Using the spin of an open shell in a 2-RDM bound: 7 electrons in 6 orbitals of the radical [CH]1CN1 with its C1–C2 bond stretched to 2.30 Å

The radical C₂H₄N (SMILES [CH]1CN1, with its heavy atoms numbered from the left), with its C1–C2 bond stretched from 1.46 to 2.30 Å. Bond lengths in Å: C2–N 1.33; C1–N 1.30. We keep 7 electrons in 6 localized ROHF/6-31G* orbitals of the doublet, and freeze the other 16. Filled in the mean field: 1 = σ(C2–N), 2 = π(C1–N), 3 = sp(C1). Half filled: 4 = p(C2). Empty: 5 = π*(C1–N), 6 = σ*(C2–N).

H = Σ h_pq E_pq + ½ Σ (pq|rs)(E_pq E_rs − δ_qr E_ps), where E_pq = a_p†a_q + b_p†b_q, and a and b annihilate up and down electrons. Our bounds are for this finite model, defined by these rounded integrals, with h_pq = h_qp, (pq|rs) = (qp|rs) = (rs|pq) and all others zero. Repulsion integrals under 10 were replaced by their mean field. All energies are in millihartree.
h11 = −3799, h22 = −3080, h33 = −2409, h44 = −2328, h55 = −2434, h66 = −2448, h12 = 4, h13 = 56, h14 = −10, h15 = 11, h16 = 255, h23 = −8, h24 = 75, h25 = 237, h34 = 18, h36 = −54, h45 = −10, h46 = −1, h56 = 20
(11|11) = 821, (11|22) = 538, (11|33) = 257, (11|44) = 459, (11|55) = 375, (11|66) = 716, (22|22) = 546, (22|33) = 322, (22|44) = 350, (22|55) = 431, (22|66) = 500, (33|33) = 638, (33|44) = 225, (33|55) = 489, (33|66) = 252, (44|44) = 492, (44|55) = 284, (44|66) = 474, (55|55) = 532, (55|66) = 359, (66|66) = 688
(12|12) = 51, (14|14) = 21, (15|15) = 13, (16|16) = 163, (24|24) = 50, (25|25) = 92, (26|26) = 23, (35|35) = 57, (45|45) = 38, (46|46) = 29, (56|56) = 12
(11|14) = 11, (11|15) = −11, (11|16) = −60, (11|24) = 22, (11|25) = −118, (11|34) = −12, (11|36) = 28, (11|45) = 54, (22|16) = −99, (22|24) = −49, (22|25) = −102, (22|36) = 12, (22|45) = 18, (33|16) = −36, (33|24) = −60, (33|25) = 66, (33|34) = 20, (33|36) = −32, (33|45) = −76, (44|16) = 68, (44|24) = 66, (44|25) = −21, (44|34) = −14, (44|36) = 17, (44|45) = 55, (55|16) = −68, (55|24) = −66, (55|25) = 20, (55|36) = −12, (55|45) = −56, (66|15) = −10, (66|16) = −29, (66|24) = 27, (66|25) = −102, (66|34) = −12, (66|36) = 27, (66|45) = 61
(12|14) = 16, (12|15) = −21, (12|26) = −18, (12|46) = 23, (12|56) = 21, (13|16) = 10, (14|46) = 22, (15|26) = 14, (15|56) = −10, (16|24) = 57, (16|25) = 56, (16|45) = 11, (23|35) = 19, (24|45) = 25, (25|36) = −11, (25|45) = −40, (26|56) = −11, (34|35) = −17, (36|45) = 10

How cheaply can we narrow the window on the energy E of the lowest doublet, and how much comes from its spin alone? The variational 2-RDM (two-electron reduced density matrix) lower bound, or bootstrap, is a semidefinite program. Its unknowns are the one- and two-body moments (expectation values), and it minimizes ⟨H⟩ under conditions that the true state meets. The moments that it finds, the minimizer, need not be those of any state. They can be taken real, and averaged over spin rotations. For an open shell, averaging over rotations makes the program smaller but the bound weaker. We start with the sum rules ⟨N⟩ = 7, ⟨E_pq N⟩ = 7⟨E_pq⟩ and ⟨S²⟩ = ¾, and with ⟨O†O⟩ ≥ 0 for every O that removes two electrons (the P condition), adds two (Q) or moves one (G). Our plan from the start is to take the state with Sz = S in place of the average over rotations. In the first step we compare that with some cheap conditions, and then we set a target for the gap. At each later step we try further conditions, going on to larger ones, up to a limit, if none gains much. We shortlist them by their results, and from that list keep the cheapest that meets the target, or else the cheapest that gains at least half as much as the best.

For orbital 1, say, α1 = a1†a1, β1 = b1†b1, α1′ = 1 − α1, n1 = E11, m1 = 2 − n1, S1 is its spin, and s1 projects on single occupation. A configuration lists the number of electrons in each orbital. The upper bound comes from a trial state, here the lowest doublet eigenvector, at −12575.05. Its main configurations, with their weights rounded down, are 222100 95.9%, 220120 0.87%, 202120 0.72%, 212110 0.71%, 022102 0.38%, 222010 0.32%. Numbers are computed in floating point unless they are called proved. Proved bounds are rounded outwards. Unproved energies and gains can be off by 1 in their last digit, as we round them so that they add up. Working uses the printed numbers, an expectation value given without working uses the unrounded moments, and a 0 may be a small number rounded.

Step 1. P, Q and G give −12585.31, which leaves a gap of 10.26. We show a few of the moments, rounded, in units of 10⁻⁴. We mostly pick ones that differ a lot from the trial state's, or that a test below depends on.
moment | meaning | trial state | minimizer
m3 | holes in sp(C1) | 218 | 422
n5 | electrons in π*(C1–N) | 524 | 748
m1n6 | holes in σ(C2–N) times electrons in σ*(C2–N) | 210 | 296
S1·S3 | spin correlation of σ(C2–N) and sp(C1) | −1 | 31
S1·S5 | spin correlation of σ(C2–N) and π*(C1–N) | 5 | 39
S3·S4 | spin correlation of sp(C1) and p(C2) | 0 | 24
E61E42 | electrons from σ(C2–N) to σ*(C2–N) and from π(C1–N) to p(C2) | −640 | −928
Against the trial state, the minimizer changes the terms of H that move no electrons by +15.2. Among the others, it saves most on moving two electrons from σ(C2–N) and π(C1–N) to p(C2) and σ*(C2–N) (−3.3), then an electron from π(C1–N) to π*(C1–N) (−3.0), then an electron from σ(C2–N) to σ*(C2–N) (−2.6).

In this step we search separately for inequalities that involve the total spin, and reserve up to two numbered tests for them, even if other kinds of test promise more. To find the other numbered tests, we scan thousands of simple inequalities and equations at the minimizer, and pick a few that it breaks, favouring short ones with a large estimated gain. For contrast, we sometimes add one that it meets.

(1) While sp(C1) holds one electron, the other orbitals have spin 0 or 1, to make ½ in all. Then S3·S = ½(S² + S3² − (S − S3)²) is ¾ or −¼. So S3·S ≤ ¾ s3.
⟨S3·S⟩ = ⟨¾ s3 + S1·S3 + S2·S3 + S3·S4 + S3·S5 + S3·S6⟩ = ¾(167) + 31 + 12 + 24 + 19 + (−33) ≈ 178
⟨¾ s3 − S3·S⟩ = ¾(167) − 178 ≈ −53, which is impossible. The trial state gives 5.6.

(2) Let T = S1 + S3 + S6, the spin of σ(C2–N), sp(C1) and σ*(C2–N), and R = S − T. They must couple to spin ½, so T·S = ½(S² + T² − R²) is 0 if T² = 0, and otherwise has these ranges: T² = ¾, −¼ to ¾; T² = 2, −½ to 1; T² = 15/4, −¾ to 5/4. So T² − T·S ≥ 0.
⟨T·R⟩ = ⟨S1·S2 + S1·S4 + S1·S5 + S2·S3 + S3·S4 + S3·S5 + S2·S6 + S4·S6 + S5·S6⟩ = −16 + 13 + 39 + 12 + 24 + 19 + 14 + 7 + (−36) = 76
With T·S = T² + T·R, ⟨T² − T·S⟩ = ⟨−T·R⟩ = −76, which is impossible. The trial state gives 15.9. Mixing in 76/91.9 ≈ 83% of the trial state would repair it, so alone it can close at most that much of the gap.

(3) X = α1′ + β1′ + β2′ − α6 − β6 takes integer values, so X(X − 1) ≥ 0.
⟨½X(X − 1)⟩ = ⟨α6 + β6 + α1′β1′ + α1′β2′ + β1′β2′ − α1′α6 − β1′α6 − α1′β6 − β1′β6 − β2′α6 − β2′β6 + α6β6⟩ = 96 + 96 + 54 + 27 + 16 − 90 − 58 − 58 − 90 − 46 − 36 + 65 = −24, which is impossible. The trial state gives 6.8.

Erdahl's T1 condition is ⟨O†O + OO†⟩ ≥ 0 for any sum O of products of three annihilators. The three-body terms cancel. T2 is like T1, but for products of a creator followed by two annihilators. Braces limit O to some orbitals. Three sets in braces give the orbitals for each of O's three factors. Doublet or quartet limits O to that spin. We can ask that a few orbitals have a positive reduced density matrix, with only the electron numbers and spins that the other orbitals can complete. Its higher moments are new unknowns, shared with any other condition on those orbitals.
A condition's cost is its number of Lagrange multipliers: one for an equation or inequality, and r(r + 1)/2 for each spin block with r rows, which makes 2034 for P, Q and G. Its least eigenvalue is that of its matrix at the current minimizer, in the moments' units, with a row for each distinct product of operators. Its gain is the rise in the bound when we add it and solve again. A density matrix has a row for each allowed state. Higher moments are chosen to make the least eigenvalue as large as possible, even where kept conditions share them.
Instead of averaging over rotations, we can take the member |ψ⟩ of the multiplet with Sz = S. Its up and down moments are then separate unknowns, the sum rules say that N↑ − 4, N↓ − 3 and S₊ = Σ a_p†b_p annihilate it, and each block has one change in Sz instead of one spin.
To search for good orbitals for a type of condition, we estimate the gains of many choices, solve with up to three of the most promising, and list the best. Other candidates may just take the orbitals of a numbered test. In all we solve with 16 conditions, and list 10.
condition | cost | least eigenvalue | gain
(2) alone | 1 | – | 0.14
(1) for every choice of orbitals | 6 | – | 0.12
(2) for every choice of orbitals | 10 | – | 0.15
(3) for every choice of orbitals | 60 | – | 0.28
density matrix of {1,2,6} | 104 | −1.2 | 0.46
T1 on {1,6}{1,3,6}{2,4,5} | 345 | −41 | 1.94
density matrix of {2,3,4,5} | 846 | −3.2 | 4.20
T2 on {2,4,5}†{3,4,5}{2,3,4,5} | 1206 | −116 | 2.01
quartet T2 on {1,2,4,5,6} | 1275 | −69 | 2.57
P, Q and G for Sz = S | 5772 | – | 5.38
Taking Sz = S gains most in this table, but we put a low cap on the others' cost. Adding all of T1 instead would gain 6.20 at a cost of 2695. As planned, we take Sz = S from now on, and the gap falls to 4.88. We set a target of 0.5.

Step 2.
moment | meaning | trial state | minimizer
m2n6 | holes in π(C1–N) times electrons in σ*(C2–N) | 54 | 140
α4 − β4 | spin density of p(C2) | 9806 | 9648
α5 − β5 | spin density of π*(C1–N) | 127 | 218
S3·S4 | spin correlation of sp(C1) and p(C2) | 0 | −47
E61² | a pair from σ(C2–N) to σ*(C2–N) | −1247 | −1346

(4) X = α1′ + β2′ − α6 takes integer values, so X(X − 1) ≥ 0.
⟨½X(X − 1)⟩ = ⟨α6 + α1′β2′ − α1′α6 − β2′α6⟩ = 93 + 28 − 76 − 58 = −13, which is impossible. The trial state gives 10.1.

(5) In a doublet, the spins of σ(C2–N) and σ*(C2–N) are correlated equally along every axis, since 3 S1z S6z − S1·S6 has spin 2, which can't couple ½ to ½.
⟨3 S1z S6z − S1·S6⟩ = ⟨−½ α1′α6 + ½ β1′α6 + ½ α1′β6 + a1†b6†b1a6 − ½ β1′β6⟩ = −½(76) + ½(58) + ½(49) + 21 − ½(81) = −4, which is impossible.

Spin-resolved P, Q and G count only the part of O|ψ⟩ whose spin equals its Sz = M ≥ 0. With O′ = [S₊, O] and O″ = [S₊, O′], its squared norm is ⟨O†O⟩ − ⟨O′†O′⟩/(2M + 2) + ⟨O″†O″⟩/(2(2M + 2)(2M + 3)). The quadrupole sum rules say that all two-body operators of spin 2 have zero expectation in a doublet.
We solve with 13 conditions, and list 10.
condition | cost | least eigenvalue | gain
(4) for every choice of orbitals | 60 | – | 0.08
T1 on {1,2,6} | 92 | −16 | 0.27
quadrupole sum rules | 120 | – | 0.80
density matrix of {1,2,6} | 218 | – | 0.39
density matrix of {2,4,5} | 218 | – | 0.86
T1 on {2,5}{3,6}{2,4,5} | 548 | −72 | 1.77
spin-resolved P | 786 | −15 | 0.08
spin-resolved Q | 786 | −27 | 0.20
density matrices of {1,2,6}, {1,5,6}, {2,3,4} and {2,4,5} | 872 | – | 1.44
spin-resolved G | 3294 | −37 | 1.12
We keep T1 on {2,5}{3,6}{2,4,5}, and the gap falls to 3.11.

Step 3. The unit is now 10⁻⁵.
moment | meaning | trial state | minimizer
m3 | holes in sp(C1) | 2177 | 3191
α4 − β4 | spin density of p(C2) | 98064 | 97214
α5 − β5 | spin density of π*(C1–N) | 1266 | 1766
S3·S4 | spin correlation of sp(C1) and p(C2) | −5 | −373
E61² | a pair from σ(C2–N) to σ*(C2–N) | −12467 | −13436

(6) W = 3 S1·S6 − 5 S1·S5 vanishes unless σ(C2–N) has an unpaired electron. If only orbital 6 has one too, W ≥ −9/4, and if only 5 has, W ≥ −5/4. If both have, W is −½ in the quartet and −3 or 4 in the doublets. So W ≥ −3 s1.
⟨3 s1 + 3 S1·S6 − 5 S1·S5⟩ = 3(586) + 3(−293) − 5(124) = 259, so it holds. The trial state gives 469.

(7) In a doublet, the spins of σ(C2–N) and π(C1–N) are correlated equally along every axis, since S1·S2 − 3 S1z S2z has spin 2, which can't couple ½ to ½.
⟨S1·S2 − 3 S1z S2z⟩ = ⟨−½ α1′α2′ + ½ β1′α2′ + ½ α1′β2′ − a1†b2†b1a2 − ½ β1′β2′⟩ = −½(83) + ½(153) + ½(234) − 76 − ½(384) = −116, which is impossible.

We solve with 20 conditions, and list 12. From a long list like this one we also drop some at random, but never the best of all.
condition | cost | least eigenvalue | gain
(6) alone | 1 | – | 0.00
quadrupole sum rules | 120 | – | 0.49
density matrix of {1,2,6} | 218 | – | 0.26
density matrices of all pairs | 390 | – | 0.02
T1 on {1,2,4,6} | 620 | −178 | 0.40
spin-resolved P | 786 | −62 | 0.02
spin-resolved Q | 786 | −93 | 0.09
T1 on {1}{1,3,6}{1,2,4,5,6} | 812 | −227 | 0.61
density matrices of {1,2,6}, {1,3,6}, {1,4,6} and {1,5,6} | 872 | – | 0.67
density matrices of {1,2,6}, {1,5,6}, {2,3,4} and {2,4,5} | 872 | – | 0.51
T1 on {1,4,5}{1,4,6}{2,4,5,6} | 2090 | −221 | 1.02
spin-resolved G | 3294 | −199 | 0.53
We keep T1 on {1}{1,3,6}{1,2,4,5,6}, and the gap falls to 2.50.

Step 4.
moment | meaning | trial state | minimizer
n5n6 | electrons in π*(C1–N) times electrons in σ*(C2–N) | 379 | 1648
α4 − β4 | spin density of p(C2) | 98064 | 97447
α5 − β5 | spin density of π*(C1–N) | 1266 | 1616
S3·S4 | spin correlation of sp(C1) and p(C2) | −5 | −317
E51E62 | electrons from σ(C2–N) to π*(C1–N) and from π(C1–N) to σ*(C2–N) | 971 | 42
Against the trial state, the minimizer changes the terms of H that move no electrons by +4.27. Among the others, it saves most on moving two electrons from σ(C2–N) and π(C1–N) to π*(C1–N) and σ*(C2–N) (−0.89), then a pair from σ(C2–N) to σ*(C2–N) (−0.84), then two electrons from σ(C2–N) and π(C1–N) to p(C2) and σ*(C2–N) (−0.78).

(8) This tests the amplitude for moving two electrons from σ(C2–N) and π*(C1–N) to π(C1–N) and σ*(C2–N) with the T2 operators u = a5†a1a6, v = b1†a1b2 and w = b2†a1b1, writing (u,v) for ⟨u†v + vu†⟩.
(u,u) = ⟨α1α5′α6 + α1′α5α6′⟩ = ⟨α6 + α1′α5 − α1′α6 − α5α6⟩ = 882 + 233 − 697 − 378 = 40
(v,v) = ⟨α1β1′β2 + α1′β1β2′⟩ = ⟨β1′ − α1′β1′ + α1′β2′ − β1′β2′⟩ = 804 − 452 + 292 − 314 = 330
(w,w) = ⟨α1β1β2′ + α1′β1′β2⟩ = ⟨β2′ + α1′β1′ − α1′β2′ − β1′β2′⟩ = 1769 + 452 − 292 − 314 = 1615
(u,v) = ⟨a6†b1†b2a5⟩ = −119
(u,w) = ⟨a6†b2†b1a5⟩ = −345
(v,w) = 0
For O = 5u + v + w, (O,O) = 25(40) + 330 + 1615 + 10(−119) + 10(−345) + 2(0) = −1695, which is impossible. The trial state gives 1108. So alone it can close at most 1695/2803 ≈ 60% of the gap.

T2′ extends T2 by letting each of its two squares add its own single annihilators, on any of the same orbitals, to O.
We solve with 19 conditions, and list 12.
condition | cost | least eigenvalue | gain
(8) alone | 1 | – | 0.04
quadrupole sum rules | 120 | – | 0.25
T2 on {1,2,5}†{1}{1,2,6} | 504 | −87 | 0.11
T1 on {2,3,4,5} | 620 | −213 | 0.26
T1 on {4,6}{5,6}{1,2,6} | 706 | −99 | 0.21
spin-resolved Q | 786 | −60 | 0.05
spin-resolved P | 786 | −19 | 0.01
density matrices of {1,2,6}, {1,5,6}, {2,3,4} and {2,4,5} | 872 | – | 0.45
T1 on {1,4,5}{1,4,6}{2,4,5,6} | 2090 | −179 | 0.59
T1 on {1,2,4,5,6} | 2660 | −199 | 0.70
spin-resolved G | 3294 | −121 | 0.30
T2′ on {1,2,3,5,6}†{2,4,5}{2,4,5} | 5496 | −194 | 0.35
We keep the density matrices of {1,2,6}, {1,5,6}, {2,3,4} and {2,4,5}, and the gap falls to 2.05.

Step 5.
moment | meaning | trial state | minimizer
m3 | holes in sp(C1) | 2177 | 2881
α4 − β4 | spin density of p(C2) | 98064 | 97489
α5 − β5 | spin density of π*(C1–N) | 1266 | 1574
S3·S4 | spin correlation of sp(C1) and p(C2) | −5 | −197
E61² | a pair from σ(C2–N) to σ*(C2–N) | −12467 | −12900

(9) In a doublet, the spins of π(C1–N) and sp(C1) are correlated equally along every axis, since 3 S2z S3z − S2·S3 has spin 2, which can't couple ½ to ½.
⟨3 S2z S3z − S2·S3⟩ = ⟨½ α2′α3′ − ½ β2′α3′ − ½ α2′β3′ + a2†b3†b2a3 + ½ β2′β3′⟩ = ½(22) − ½(127) − ½(145) + 11 + ½(148) = −40, which is impossible.

We solve with 12 conditions, and list 10.
condition | cost | least eigenvalue | gain
quadrupole sum rules | 120 | – | 0.22
density matrix of {1,3,6} | 218 | – | 0.15
density matrices of all pairs | 390 | – | 0.00
spin-resolved Q | 786 | −55 | 0.04
spin-resolved P | 786 | −39 | 0.02
density matrices of {1,2,3}, {1,2,4}, {1,3,6} and {1,4,6} | 872 | – | 0.18
T1 on {1,2,4,5,6} | 2660 | −156 | 0.40
spin-resolved G | 3294 | −115 | 0.23
all of T1 | 8610 | −223 | 1.22
T2 on {1,2,5,6}†{1,5,6}{2,3,5,6} | 14904 | −141 | 0.32
We keep all of T1, and the gap falls to 0.83.

Step 6.
moment | meaning | trial state | minimizer
m1m3 | holes in σ(C2–N) times holes in sp(C1) | 36 | 531
m3n6 | holes in sp(C1) times electrons in σ*(C2–N) | 95 | 644
α3 − β3 | spin density of sp(C1) | 3 | 207
α4 − β4 | spin density of p(C2) | 98064 | 97749
E61² | a pair from σ(C2–N) to σ*(C2–N) | −12467 | −12756

(10) In a doublet, the spins of sp(C1) and π*(C1–N) are correlated equally along every axis, since S3·S5 − 3 S3z S5z has spin 2, which can't couple ½ to ½.
⟨S3·S5 − 3 S3z S5z⟩ = ⟨½ α3′α5 − ½ β3′α5 − ½ α3′β5 − a3†b5†b3a5 + ½ β3′β5⟩ = ½(1171) − ½(1306) − ½(957) − (−13) + ½(1018) = −24, which is impossible.

We solve with 14 conditions, and list 12.
condition | cost | least eigenvalue | gain
quadrupole sum rules | 120 | – | 0.05
density matrix of {1,2,3} | 218 | – | 0.00
density matrices of all pairs | 390 | – | 0.00
spin-resolved Q | 786 | −23 | 0.01
spin-resolved P | 786 | −0.96 | 0.00
density matrices of {1,2,3}, {1,2,4}, {1,2,5} and {1,3,4} | 872 | – | 0.02
T1 on {1,2,3,4,5} | 2660 | 4.0 | 0.00
T1 on {1,2,4,5,6} | 2660 | 2.3 | 0.00
spin-resolved G | 3294 | −41 | 0.07
T2 on {1,2,4,5,6} | 33350 | −60 | 0.18
T2′ on {1,2,4,5,6} | 36960 | −80 | 0.35
all of T2 | 102132 | −134 | 0.78
The last addition has cut the gain of T1 on {1,2,4,5,6} from 0.40 to 0.00. We keep T2′ on {1,2,4,5,6}, and the gap falls to 0.48.

That meets the target. All three spin-resolved conditions and the quadrupole sum rules, in place of our additions, would leave 3.31. Leaving out each addition in turn would lose 0.00, 0.00, 0.00, 0.40 and 0.35. So the density matrices of {1,2,6}, {1,5,6}, {2,3,4} and {2,4,5}, the costliest that the target can spare, could now be dropped, which would save 872 and leave a gap of 0.48. For comparison, P, Q and G for Sz = S would leave 0.88 with all of T1 at a cost of 8610, or 0.05 with all of T2′ at a cost of 109632.

For the conditions that we kept, the Lagrange multipliers write H as a constant plus terms with nonnegative expectation values (a sum-of-squares certificate, too long to print). Rounding them and the trial state, checking in exact arithmetic and rounding the result outwards proves −12575.53 ≤ E ≤ −12575.05.
Evaluating the certificate in the trial state shows where the remaining gap is, rounded so as to add up: 0.04 in Q, 0.13 in G, 0.16 in all of T1 and 0.15 in T2′ on {1,2,4,5,6}. The other conditions have under 0.01 each.